Gap between bands −2 and −1 in the continuum model of graphene twisted by 1.1°, with a sublattice mass

Write wave vectors in the basis of two unit moiré reciprocal vectors, the second 60° anticlockwise of the first, so that G has integer entries and K = (1/3, 1/3). In one valley and in meV, layer 1 has 330 σ·p + 10 σz with p = k + G + K, and layer 2 has 330 σ·p + 30 σz with p = k + G − K. Tunnelling from 2 to 1 is T = Σ (60 + 120 σ·n) exp(iq·r), over q = (−1/3, −1/3), (2/3, −1/3), (−1/3, 2/3), where n is q's direction turned anticlockwise by 90°. Number the bands in order as …, −1, 1, …, continuing from the bare cones. Bound Δ = min E₋₁(k) − max E₋₂(k).

Bounds, including those on ‖W‖ and |k| below, are rounded outwards (lower ones down, upper ones up). Percentages and bounds on Δ come from the printed numbers.

T is 60 times one sum of three phases on its diagonal, and 120 times two others off it, and the three sums' squared sizes add up to 9. So W, which is all of H but the kinetic term, has ‖W‖ ≤ 3√(60² + 120²) + 30 ≤ 433.

H has no lowest level, so a truncated matrix A gives no bound by itself. In the window |E| < 140, and for |k| ≤ 0.578, an omitted wave keeps a margin d = 330(|G ± K| − 0.578) − 433 − 140. If every d is positive, the omitted block of H − E has an inverse between ±1/d, even while W is being switched on. So by the Schur complement, with N states kept, bands −2 and −1 lie between levels N/2 − 1 and N/2 of A − R and the same levels of A + R, where R = Σ W|p⟩⟨p|W/d over the omitted states. A bound counts only if it falls inside the window. Where a coarse search puts the edges:

states | least d | E₋₂ at (1/12, −1/12), in A | certified | E₋₁ at Γ, in A | certified
24 | 330(√(7/3) − 0.578) − 573 ≈ −260 | −62.36 | no bound | −21.22 | no bound
48 | 330(√(13/3) − 0.578) − 573 ≈ −77 | −60.96 | no bound | −20.70 | no bound
108 | 330(√(25/3) − 0.578) − 573 ≈ 189 | −60.962 | [−60.979, −60.945] | −20.572 | [−20.593, −20.551]

In A, E₋₂ is too low with 24 states, and E₋₁ is too low with 24 or 48 states. Threefold rotations leave 1/3 of the zone, a polygon with corners Γ = (0, 0), M′ = (1/2, −1/2), M = (0, 1/2), K′ = (2/3, −1/3) and K = (1/3, 1/3).

k | bare cones | E₋₂ | E₋₁
Γ | −191, −191 | [−61.9, −61.8] | [−20.6, −20.5]
M′ | −95, −95 | [−116.6, −116.2] | [−12.8, −12.6]
K | −191, 0 | [−118.0, −117.3] | [−12.5, −12.1]
K′ | −191, 0 | [−119.0, −118.3] | [−12.3, −11.9]

A is affine in k. On a triangle, the top Ritz value of A + R in the centre's states up to band −2 is convex, and so greatest at a corner. Six triangles give E₋₂ ≤ −31.1:

corners | top Ritz value there
Γ, M, (1/6, 1/6) | −31.2, −110.8, −80.9
Γ, (1/3, −1/6), K | −33.8, −68.3, −101.0
Γ, M′, (1/3, −1/6) | −31.1, −110.7, −81.1
(1/6, 1/6), M, K | −81.3, −111.0, −112.1
(1/3, −1/6), M′, K′ | −81.6, −111.1, −113.0
(1/3, −1/6), K′, K | −77.7, −104.8, −89.1

For E₋₁, add to A − R a large multiple of the projector on the centre's states up to band −2. By its rank, the least eigenvalue is still at most the level that bounds E₋₁. That is concave, and so least at a corner. Six triangles give E₋₁ ≥ −42.4:

corners | least eigenvalue there
Γ, M, (1/6, 1/6) | −39.3, −26.9, −17.6
Γ, (1/3, −1/6), K | −42.4, −24.4, −38.5
Γ, M′, (1/3, −1/6) | −39.3, −26.4, −17.6
(1/6, 1/6), M, K | −19.5, −20.0, −18.0
(1/3, −1/6), M′, K′ | −19.4, −19.8, −17.8
(1/3, −1/6), K′, K | −21.3, −26.8, −40.1

Conversely, E₋₂ ≥ −60.783 at (1/16, −1/16), found by the bisection below, and E₋₁ ≤ −20.551 at Γ, so Δ ≤ 40.232. The slack is the distance to that, as a share of its size. Now bisect the worst cell repeatedly, each half keeping its parent's bound if that is better.

triangles | max E₋₂ ≤ | min E₋₁ ≥ | Δ ≥ | slack | time
6 + 6 | −31.1 | −42.4 | −11.3 | 128% | 0.2 s
24 + 24 | −59.3 | −23.0 | 36.3 | 9.8% | 1.2 s
100 + 100 | −60.727 | −20.594 | 40.133 | 0.25% | 4.9 s

So 40.133 ≤ Δ ≤ 40.232 meV. Discarding the cells whose bounds rule them out puts the maximum within 0.073 of (1/16, −1/16) and the minimum within 0.037 of Γ, up to symmetry.